Lower bounds from smaller clusters, for charges (+3, −2, −2, +3) of masses (∞, 2, 2, 1)

Four point charges move in continuous three-dimensional space, with H = Σ pᵢ²/2mᵢ + Σᵢ<ⱼ qᵢqⱼ/rᵢⱼ and ħ = 1. Particles 1 to 4 have charges +3, −2, −2, +3 and masses ∞, 2, 2, 1. E is the bottom of the spectrum, with identical particles symmetric in space. Labels such as 12 name groups of particles. Bound E by splitting H.

Bounds are rounded outwards (lower ones down, upper ones up). Gaps, and percentages of them, come from the printed numbers.

If H is split into pieces, E is at least the sum of their ground energies. An attraction −g/r with kinetic energy νk²/2, where the momentum k is conjugate to the separation, has the ground energy −g²/(2ν). An isolated pair has ν = 1/mᵢ + 1/mⱼ:
attracting pairs | g | ν | energy alone
12, 13 | 6 | 0.5 | −36
24, 34 | 6 | 1.5 | −12

Drop the repulsions (14, 23) and divide each particle's kinetic energy equally among its attractions. Rounded down, the pairs get ν₁₂ = ν₁₃ = 0.25; ν₂₄ = ν₃₄ = 0.75, so E ≥ −½[2 × 36/0.25 + 2 × 36/0.75] = −192.00. Better, particle 2 gives all to 12; 3 gives all to 13; 4 gives 0.5 to 24 and 0.5 to 34. Then ν₁₂ = ν₁₃ = ν₂₄ = ν₃₄ = 0.5, and E ≥ −½[4 × 36/0.5] = −144.00.

Any combination Σcₙpₙ with cⱼ − cᵢ = 1 (and c₁ = 0) is conjugate to the separation of i and j. A semidefinite program picks
k₁₂ = p₂ + 0.027p₃ + 0.232p₄, ν₁₂ = 0.45
k₁₃ = 0.027p₂ + p₃ + 0.232p₄, ν₁₃ = 0.45
k₂₄ = −0.236p₂ + 0.063p₃ + 0.764p₄, ν₂₄ = 0.814
k₃₄ = 0.063p₂ − 0.236p₃ + 0.764p₄, ν₃₄ = 0.814
To three decimals, Σνk² is 0.499p₂² + 0.499p₃² + 0.999p₄² − 0.001p₂·p₄ − 0.001p₃·p₄, and twice the kinetic energy is 0.5p₂² + 0.5p₃² + p₄². Unrounded, the latter minus the former is positive semidefinite. So E ≥ −½[2 × 36/0.45 + 2 × 36/0.814] ≥ −124.23.

A triple can also keep part of a repulsion. Each takes a positive part of the kinetic form, which fixes its three ν (rounded here, with their shares of the isolated values; the rest of each is spent in triples that lack that pair). Its energy is at least inf (hφ)/φ for its Hamiltonian h and any φ > 0 (Barta). Here log φ is a polynomial of 255 terms in compactified distances, and Bernstein expansions verify the infimum. With optimized shares:
123: potential −3.42/r₁₂ − 3.42/r₁₃ + 3.68/r₂₃, with ν₁₂ = 0.2536 (51%), ν₁₃ = 0.2536 (51%), ν₂₃ = 0.3870 (39%). Its pair 12 alone would have −23.06, and the triple is above −23.390.
124 (and likewise 134): potential −2.58/r₁₂ − 5.34/r₂₄ + 4.5/r₁₄, with ν₁₂ = 0.2416 (48%), ν₂₄ = 0.9377 (63%), ν₁₄ = 0.3056 (31%). Its pair 24 alone would have −15.21, and the triple is above −15.324.
234: potential −0.66/r₂₄ − 0.66/r₃₄ + 0.32/r₂₃, with ν₂₄ = 0.2284 (15%), ν₃₄ = 0.2284 (15%), ν₂₃ < 0.0001. Its pair 24 alone would have −0.9536, and the triple is above −1.840.
So E ≥ −23.390 − 2 × 15.324 − 1.840 ≥ −55.88.

From above, 200 correlated Gaussians give E ≤ −51.14, in ball arithmetic. Relative to that energy:
pieces | E ≥ | gap | seconds
pairs, equal shares | −192.00 | 275% | –
pairs, tuned shares | −144.00 | 182% | –
pairs, mixed momenta | −124.23 | 143% | 0.03
triples | −55.88 | 9.3% | 63
Thus −55.88 ≤ E ≤ −51.14, from the row for triples. Triples close 94% of the gap that pairs leave.

The rest is uncertified. The triples' own trial energies add up to −55.35, so up to about 11% of their gap comes from bounding them, and the rest from the splitting. With the repulsions dropped, the best triples would give about −121. In the Gaussian state the repulsion is 20.6 (14) and 19.9 (23), or 55% of the pairs' gap of 73.09. Each triple's mean in that state exceeds its bound. The last column is the loss, relative to |E|, of the best splitting without that triple and its copies.
triple | mean | excess, over all copies | loss without it
123 | −21.994 | 1.396 | 35%
124 (×2) | −14.176 | 2.296 | 72%
234 | −0.798 | 1.042 | 1.2%

The relaxations' optimal ⟨1/r⟩, beside the Gaussian state's:
pairs | coupling | pairs' optimum | triples' optimum | Gaussians
12, 13 | −6 | 13.3 | 8.1 | 9.38
14 | +9 | dropped | 1.8 | 2.29
23 | +4 | dropped | 2.5 | 4.98
24, 34 | −6 | 7.37 | 3.3 | 2.52